N-representability conditions along a potential curve: starting from 8 electrons in 6 orbitals of the molecule C[Se]O

We compare three geometries.
A. The molecule CH₄OSe (SMILES C[Se]O). Bond lengths in Å: C–Se 1.95; Se–O 1.81.
B. The molecule CH₄OSe, with its Se–O bond stretched from 1.81 to 2.90 Å. Bond lengths in Å: C–Se 1.95.
C. The molecule CH₄OSe, with its Se–O bond stretched from 1.81 to 4.20 Å. Bond lengths in Å: C–Se 1.95.

We keep 8 electrons in 6 atom-centred combinations of RHF/def2-SVP orbitals, and freeze the other 44. They are 1 = sp(Se→O), 2 = sp(O→Se), 3 = s(Se), 4 = sp(C→Se), 5 = sp(Se→C), 6 = p(Se). At B, 1 = p(Se→O) and 2 = p(O→Se). At C, 1 = p(Se→O) and 2 = p(O→Se).

H = Σ h_pq E_pq + ½ Σ (pq|rs)(E_pq E_rs − δ_qr E_ps), where E_pq = a_p†a_q + b_p†b_q, and a and b annihilate up and down electrons. Our bounds are for this finite model, defined by these rounded integrals, with h_pq = h_qp, (pq|rs) = (qp|rs) = (rs|pq) and all others zero. Repulsion integrals under 6 were replaced by their mean field. All energies are in millihartree. H leaves out the nuclear repulsion and the frozen electrons' energy, which change with the geometry, so only the gaps can be compared between geometries. Each integral is given at A/B/C.
h11 = −3055/−2764/−2671, h22 = −3072/−1973/−1532, h33 = −3277/−3219/−3174, h44 = −2501/−2424/−2386, h55 = −3082/−2950/−2888, h66 = −2890/−2771/−2710, h12 = −377/−33/−7, h13 = −212/−89/−36, h14 = −21/0/1, h15 = −86/−22/−6, h16 = −1/−1/0, h23 = −69/−11/−3, h24 = 2/0/0, h25 = −48/−4/−2, h26 = −2/−2/0, h34 = −75/−82/−83, h35 = −232/−235/−235, h45 = −359/−355/−355, h46 = 1/0/0, h56 = 1/0/0
(11|11) = 484/428/419, (11|22) = 401/223/138, (11|33) = 425/422/422, (11|44) = 282/277/278, (11|55) = 423/401/399, (11|66) = 397/378/375, (22|22) = 942/755/748, (22|33) = 279/187/129, (22|44) = 222/157/116, (22|55) = 302/187/127, (22|66) = 289/184/126, (33|33) = 525/515/511, (33|44) = 258/257/257, (33|55) = 421/424/424, (33|66) = 427/430/429, (44|44) = 721/726/727, (44|55) = 380/378/378, (44|66) = 280/279/279, (55|55) = 519/514/513, (55|66) = 408/408/407, (66|66) = 432/432/431
(12|12) = 17/0/0, (13|13) = 68/83/86, (15|15) = 39/33/32, (16|16) = 30/25/24, (35|35) = 60/62/63, (36|36) = 87/89/89, (45|45) = 16/16/16, (56|56) = 37/36/36
(11|12) = 29/0/0, (11|13) = 44/21/7, (11|15) = 17/6/0, (11|35) = 13/18/19, (11|45) = 7/7/8, (22|12) = 16/−11/−9, (22|13) = 69/38/18, (22|15) = 27/9/0, (22|23) = −27/−9/0, (33|12) = 0/−6/0, (33|13) = −14/−9/0, (33|15) = −19/−8/0, (33|23) = 8/0/0, (33|34) = 12/13/13, (33|35) = −20/−25/−26, (44|13) = −6/0/0, (44|14) = −6/0/0, (44|15) = 13/0/0, (44|34) = −30/−31/−31, (44|35) = 56/58/58, (44|45) = 20/18/18, (55|12) = 9/0/0, (55|13) = 7/0/0, (55|15) = 17/0/0, (55|35) = 55/56/55, (55|45) = 32/31/31, (66|12) = 9/0/0, (66|13) = 14/0/0, (66|35) = 22/22/22, (66|45) = 9/9/9
(12|13) = 18/7/0, (12|15) = 7/0/0, (13|15) = 15/20/21, (13|23) = −7/0/0, (13|35) = −18/−6/0, (15|35) = 8/0/0, (16|36) = 16/0/0, (16|56) = 6/0/0, (34|35) = −10/−10/−11, (35|45) = 16/17/17, (36|56) = 25/24/24

We want one set of conditions that bounds the energy E of the lowest singlet well at all three geometries. Which are needed where? The variational 2-RDM (two-electron reduced density matrix) lower bound, or bootstrap, is a semidefinite program. Its unknowns are the one- and two-body moments (expectation values), and it minimizes ⟨H⟩ under conditions that the true state meets. The moments that it finds, the minimizer, need not be those of any state. They can be taken real, and averaged over spin rotations and the changes of orbitals' signs that leave H unchanged. We start with the sum rules ⟨N⟩ = 8, ⟨E_pq N⟩ = 8⟨E_pq⟩ and ⟨S²⟩ = 0, and with ⟨O†O⟩ ≥ 0 for every O that removes two electrons (the P condition), adds two (Q) or moves one (G). At each step we try further conditions, going on to larger ones, up to a limit, if none gains much. We shortlist them by their results, and from that list keep the cheapest that lowers the largest gap at least three quarters as much as the best.

For orbital 1, say, α1 = a1†a1, β1 = b1†b1, α1′ = 1 − α1, n1 = E11, m1 = 2 − n1, q1 = n1 − 1, S1 is its spin, and z1 and s1 project on zero and single occupation. Numbers are computed in floating point unless they are called proved. Proved bounds are rounded outwards. Unproved energies and gains can be off by 1 in their last digit, as we round them so that they add up. Working uses the printed numbers, an expectation value given without working uses the unrounded moments, and a 0 may be a small number rounded.

The upper bounds come from trial states. Their main configurations are given as the number of electrons in each orbital, with their weights rounded down.
At A, the lowest singlet eigenvector is at −15287.480, with 112112 30.5%, 022112 25.5%, 112202 11.1%, 112022 8.9%, 022202 8.7%, 022022 8.0%.
At B, the lowest singlet eigenvector is at −13628.643, with 112112 54.7%, 112202 18.5%, 112022 16.8%, 022112 4.5%, 022022 1.6%, 022202 1.3%.
At C, the lowest singlet eigenvector is at −13184.434, with 112112 60.3%, 112202 20.3%, 112022 18.4%, 022112 0.27%, 111122 0.10%, 022022 0.10%.

Step 1. P, Q and G leave gaps of 1.046, 1.661 and 1.060.

We look at A. We show a few of the moments, rounded, in units of 10⁻⁵. We mostly pick ones that differ a lot from the trial state's, or that a test below depends on.
moment | meaning | trial state | minimizer
z6 | p(Se) empty | 81 | 100
S1·S4 | spin correlation of sp(Se→O) and sp(C→Se) | −649 | −1574
S1·S5 | spin correlation of sp(Se→O) and sp(Se→C) | 482 | 1403
S2·S4 | spin correlation of sp(O→Se) and sp(C→Se) | 343 | 1206
E13² | a pair from s(Se) to sp(Se→O) | −5188 | −5513
E53² | a pair from s(Se) to sp(Se→C) | −2505 | −2738
E21m6 | an electron from sp(Se→O) to sp(O→Se), times holes in p(Se) | 52 | −16
Against the trial state, the minimizer changes the terms of H that move no electrons by −1.67. Among the others, it saves most on moving a pair from s(Se) to sp(Se→O) (−0.22), then a pair from s(Se) to sp(Se→C) (−0.14), then a pair from p(Se) to sp(Se→C) (−0.09).

To find the numbered tests, we scan thousands of simple inequalities at the minimizer, and pick a few that it breaks, favouring short ones with a large estimated gain.

Erdahl's T2 condition is ⟨O†O + OO†⟩ ≥ 0 for any sum O of products of a creator followed by two annihilators. The three-body terms cancel.
(1) This tests the amplitude for moving an electron from s(Se) to sp(O→Se) with the T2 operators u = b6†a2a6, v = b6†a3a6 and w = b6†a1a6, writing (u,v) for ⟨u†v + vu†⟩.
(u,u) = ⟨α2α6β6′ + α2′α6′β6⟩ = ⟨½ m6 − z6 + ⅔ S2·S6⟩ = ½(202) − 100 + ⅔(−7) ≈ −3.7, which is already impossible
(v,v) = ⟨α3α6β6′ + α3′α6′β6⟩ = ⟨½ m6 − z6 + ⅔ S3·S6⟩ = ½(202) − 100 + ⅔(−1) ≈ 0.3
(w,w) = ⟨α1α6β6′ + α1′α6′β6⟩ = ⟨½ m6 − z6 + ⅔ S1·S6⟩ = ½(202) − 100 + ⅔(−2) ≈ −0.3, which is already impossible
(u,v) = ⟨−a2†a3α6′ + a2†a3β6′⟩ = ⟨⅙ E23m6 − ⅓ E26E63⟩ = ⅙(−15) − ⅓(−14) ≈ 2.2
(u,w) = ⟨−a2†a1α6′ + a2†a1β6′⟩ = ⟨⅙ E21m6 − ⅓ E26E61⟩ = ⅙(−16) − ⅓(−8) = 0
(v,w) = ⟨−a1†a3α6′ + a1†a3β6′⟩ = ⟨⅙ E13m6 − ⅓ E16E63⟩ = ⅙(−8) − ⅓(−12) ≈ 2.7
For O = 3u − 2v + w, (O,O) = 9(−3.7) + 4(0.3) + (−0.3) − 12(2.2) + 6(0) − 4(2.7) ≈ −70, which is impossible. The trial state gives 1.1.

We look at B. The unit is now 10⁻⁴.
moment | meaning | trial state | minimizer
s1 | p(Se→O) singly occupied | 9044 | 8984
z6 | p(Se) empty | 4 | 16
S1·S5 | spin correlation of p(Se→O) and sp(Se→C) | 219 | 380
S2·S5 | spin correlation of p(O→Se) and sp(Se→C) | −240 | −400
E56² | a pair from p(Se) to sp(Se→C) | −149 | −310
Against the trial state, the minimizer changes the terms of H that move no electrons by −0.92. Among the others, it saves most on moving a pair from p(Se) to sp(Se→C) (−0.58), then an electron from p(Se→O) to p(O→Se) (−0.54), then a pair from s(Se) to p(Se→O) (−0.42).

(2) An odd number of electrons in p(O→Se) leaves a net spin. With Y = q2 and T = S2 + 2 S6, Y + 2Tz is odd, so its square is at least 1, and averaging over rotations gives 3Y² + 4T² ≥ 3.
⟨Y²⟩ = ⟨1 − s2⟩ = 10000 − 9081 = 919
⟨T²⟩ = ⟨¾ s2 + 3 s6 + 4 S2·S6⟩ = ¾(9081) + 3(10) + 4(−11) ≈ 6797
⟨3Y² + 4T² − 3⟩ = 3(919) + 4(6797) − 30000 = −55, which is impossible. The trial state gives 1.3.

(3) This tests the spins and occupations of p(Se→O), p(O→Se) and sp(Se→C) with the T2 operators u = b1†a1a2 and v = b5†a2a5.
(u,u) = ⟨α1β1′α2 + α1′β1α2′⟩ = ⟨½ s1 + ⅔ S1·S2⟩ = ½(8984) + ⅔(−6728) ≈ 6.7
(v,v) = ⟨α2α5β5′ + α2′α5′β5⟩ = ⟨½ s5 + ⅔ S2·S5⟩ = ½(6067) + ⅔(−400) ≈ 2767
(u,v) = ⟨a1†b5†b1a5⟩ = ⟨−⅔ S1·S5⟩ = −⅔(380) ≈ −253
For O = 13u + v, (O,O) = 169(6.7) + 2767 + 26(−253) ≈ −2679, which is impossible. The trial state gives 1450.

We look at C.
moment | meaning | trial state | minimizer
q1q4 | excess electrons in p(Se→O) times excess electrons in sp(C→Se) | 2 | 24
S1·S5 | spin correlation of p(Se→O) and sp(Se→C) | 249 | 400
S2·S5 | spin correlation of p(O→Se) and sp(Se→C) | −266 | −413
E53² | a pair from s(Se) to sp(Se→C) | −237 | −280
E56² | a pair from p(Se) to sp(Se→C) | −151 | −296
Against the trial state, the minimizer changes the terms of H that move no electrons by −0.56. Among the others, it saves most on moving a pair from p(Se) to sp(Se→C) (−0.52), then a pair from s(Se) to sp(Se→C) (−0.27), then an electron from p(Se→O) to p(O→Se) (−0.25).

(4) This tests the spins and occupations of p(Se→O), sp(C→Se) and sp(Se→C) with the T2 operators u = E15a4 and v = E14a5.
(u,u) = ⟨½ − ½ q1q4 − ½ q1q5 + ½ q4q5 − 2 S1·S5⟩ = 5000 − ½(24) − ½(−16) + ½(−3897) − 2(400) = 2247.5
(v,v) = ⟨½ − ½ q1q4 − ½ q1q5 + ½ q4q5 − 2 S1·S4⟩ = 5000 − ½(24) − ½(−16) + ½(−3897) − 2(−403) = 3853.5
(u,v) = ⟨−¼ + ¼ q1q4 + ¼ q1q5 − ¼ q4q5 + S1·S4 + S1·S5 − S4·S5⟩ = −2500 + ¼(24) + ¼(−16) − ¼(−3897) + (−403) + 400 − (−4545) ≈ 3018
For O = 5u − 4v, (O,O) = 25(2247.5) + 16(3853.5) − 40(3018) = −2876.5, which is impossible. The trial state gives 1402.

T1 is like T2, but for products of three annihilators. T2′ extends T2 by letting each of its two squares add its own single annihilators, on any of the same orbitals, to O. Braces limit O to some orbitals. Three sets in braces give the orbitals for each of O's three factors. Doublet or quartet limits O to that spin. We can ask that a few orbitals have a positive reduced density matrix, with only the electron numbers and spins that the other orbitals can complete. Its higher moments are new unknowns, shared with any other condition on those orbitals.
A condition's cost is its number of Lagrange multipliers: one for an equation or inequality, and r(r + 1)/2 for each spin block with r rows, which makes 2034 for P, Q and G. Its gain is the rise in the bound when we add it and solve again.
To search for good orbitals for a type of condition, we estimate the gains of many choices at one geometry, solve with up to three of the most promising, and list the best at that geometry. Other candidates may just take the orbitals of a numbered test. In all we solve with 16 conditions, and list 11.
condition | cost | gain at A | gain at B | gain at C | largest gap
T2 on {1}†{4}{5} | 4 | 0.000 | 0.093 | 0.144 | 1.568
(1) with any coefficients | 6 | 0.011 | 0.016 | 0.005 | 1.645
density matrix of {2,6} | 15 | 0.003 | 0.017 | 0.005 | 1.644
(2) for every choice of orbitals | 30 | 0.003 | 0.016 | 0.005 | 1.645
quartet T2 on {2,4,5} | 45 | 0.027 | 0.308 | 0.289 | 1.353
T2 on {1,5}†{2}{1,5} | 46 | 0.000 | 0.111 | 0.165 | 1.550
T2′ on {2,6} | 81 | 0.003 | 0.017 | 0.005 | 1.644
density matrix of {1,4,5} | 91 | 0.321 | 0.778 | 0.615 | 0.883
(3) for every choice of orbitals | 120 | 0.002 | 0.164 | 0.292 | 1.497
T2′ on {1,2}†{5}{1,4,5} | 181 | 0.001 | 0.249 | 0.160 | 1.412
T1 on {1,2}{1,4,5}{2,4,5} | 181 | 0.009 | 0.290 | 0.188 | 1.371
We keep the density matrix of {1,4,5}, and the gaps become 0.725, 0.883 and 0.445.

Step 2. The largest gap is at B.
moment | meaning | trial state | minimizer
m6 | holes in p(Se) | 10 | 24
q2q5 | excess electrons in p(O→Se) times excess electrons in sp(Se→C) | 42 | 73
S2·S5 | spin correlation of p(O→Se) and sp(Se→C) | −240 | −256
E21 | an electron from p(Se→O) to p(O→Se) | 5161 | 5191
E43 | an electron from s(Se) to sp(C→Se) | −12 | 21

We solve with 22 conditions, and list 8.
condition | cost | gain at A | gain at B | gain at C | largest gap
quartet T2 on {2,4,5} | 45 | 0.000 | 0.001 | 0.000 | 0.882
T1 on {1,2}{1,2}{2,3,5} | 58 | 0.000 | 0.016 | 0.005 | 0.867
T2′ on {2,6} | 81 | 0.000 | 0.001 | 0.004 | 0.882
density matrix of {3,4,5} | 91 | 0.041 | 0.074 | 0.080 | 0.809
T1 on {3,4,5,6} | 220 | 0.000 | 0.085 | 0.119 | 0.798
quartet T2 on {1,3,4,5} | 300 | 0.108 | 0.070 | 0.122 | 0.813
T2′ on {1,3,4,5}†{2}{1,2,4} | 501 | 0.010 | 0.020 | 0.012 | 0.863
density matrix of {1,3,4,5} | 507 | 0.360 | 0.515 | 0.350 | 0.368
We keep the density matrix of {1,3,4,5}, and the gaps become 0.365, 0.368 and 0.095.

Step 3. The largest gap is at B. The unit is now 10⁻⁵.
moment | meaning | trial state | minimizer
m6 | holes in p(Se) | 99 | 250
z6 | p(Se) empty | 45 | 108
S2·S6 | spin correlation of p(O→Se) and p(Se) | −6 | −46
E21 | an electron from p(Se→O) to p(O→Se) | 51606 | 51786
E16² | a pair from p(Se) to p(Se→O) | −716 | −1339

(5) W = 2 S2·S6 + S4·S6 vanishes unless p(Se) has an unpaired electron. If only orbital 2 has one too, W ≥ −3/2, and if only 4 has, W ≥ −¾. If both have, W is ¾ in the quartet and −¾ ± ½√3 in the doublets. So, rounding down, W ≥ −(13/8) s6.
⟨(13/8) s6 + 2 S2·S6 + S4·S6⟩ = (13/8)(35) + 2(−46) + (−10) ≈ −45, which is impossible. The trial state gives 2.6.

(6) The spin of p(Se) can't pair fully with p(O→Se) and sp(C→Se) at once. They have spin j ≤ 1, and its product with a spin ½ is at least −(j + 1)/2. So S6·(S2 + S4) ≥ −s6.
⟨s6 + S2·S6 + S4·S6⟩ = 35 + (−46) + (−10) = −21, which is impossible. The trial state gives 3.

We solve with 19 conditions, and list 10.
condition | cost | gain at A | gain at B | gain at C | largest gap
(5) alone | 1 | 0.000 | 0.020 | 0.006 | 0.365
(6) alone | 1 | 0.001 | 0.009 | 0.001 | 0.364
T2′ on {2,6} | 81 | 0.000 | 0.014 | 0.001 | 0.365
density matrix of {1,2,3} | 91 | 0.002 | 0.025 | 0.011 | 0.363
(5) for every choice of orbitals | 120 | 0.004 | 0.020 | 0.006 | 0.361
T2′ on {4,5}†{1,2}{1,2} | 139 | 0.000 | 0.007 | 0.002 | 0.365
density matrices of {1,2,3}, {1,2,6}, {2,3,6} and {2,5,6} | 364 | 0.014 | 0.054 | 0.024 | 0.351
density matrix of {1,2,3,5} | 507 | 0.294 | 0.205 | 0.032 | 0.163
T1 on {1,2,3,5,6} | 875 | 0.066 | 0.134 | 0.019 | 0.299
T2 on {1,2,4,5}†{1,2}{2,3,5} | 1200 | 0.043 | 0.060 | 0.013 | 0.322
We keep the density matrix of {1,2,3,5}, and the gaps become 0.071, 0.163 and 0.063.

The non-parallelity error, the largest gap less the smallest, has gone from 0.615 to 0.100. For comparison, P, Q and G would leave 0.575, 0.685 and 0.404 with all of T1 at a cost of 2695, or 0.004, 0.007 and 0.001 with all of T2′ at a cost of 30201.

For the conditions that we kept, the Lagrange multipliers write H as a constant plus terms with nonnegative expectation values (a sum-of-squares certificate, too long to print). Rounding them and the trial states, checking in exact arithmetic and rounding the result outwards proves −15287.552 ≤ E(A) ≤ −15287.480, −13628.806 ≤ E(B) ≤ −13628.642 and −13184.498 ≤ E(C) ≤ −13184.434.
Evaluating the certificate in the trial state shows where the remaining gap at B is, rounded so as to add up: 0.034 in P, 0.031 in Q, 0.067 in G, 0.006 in the density matrix of {1,3,4,5} and 0.025 in the density matrix of {1,2,3,5}. The other condition has under 0.001.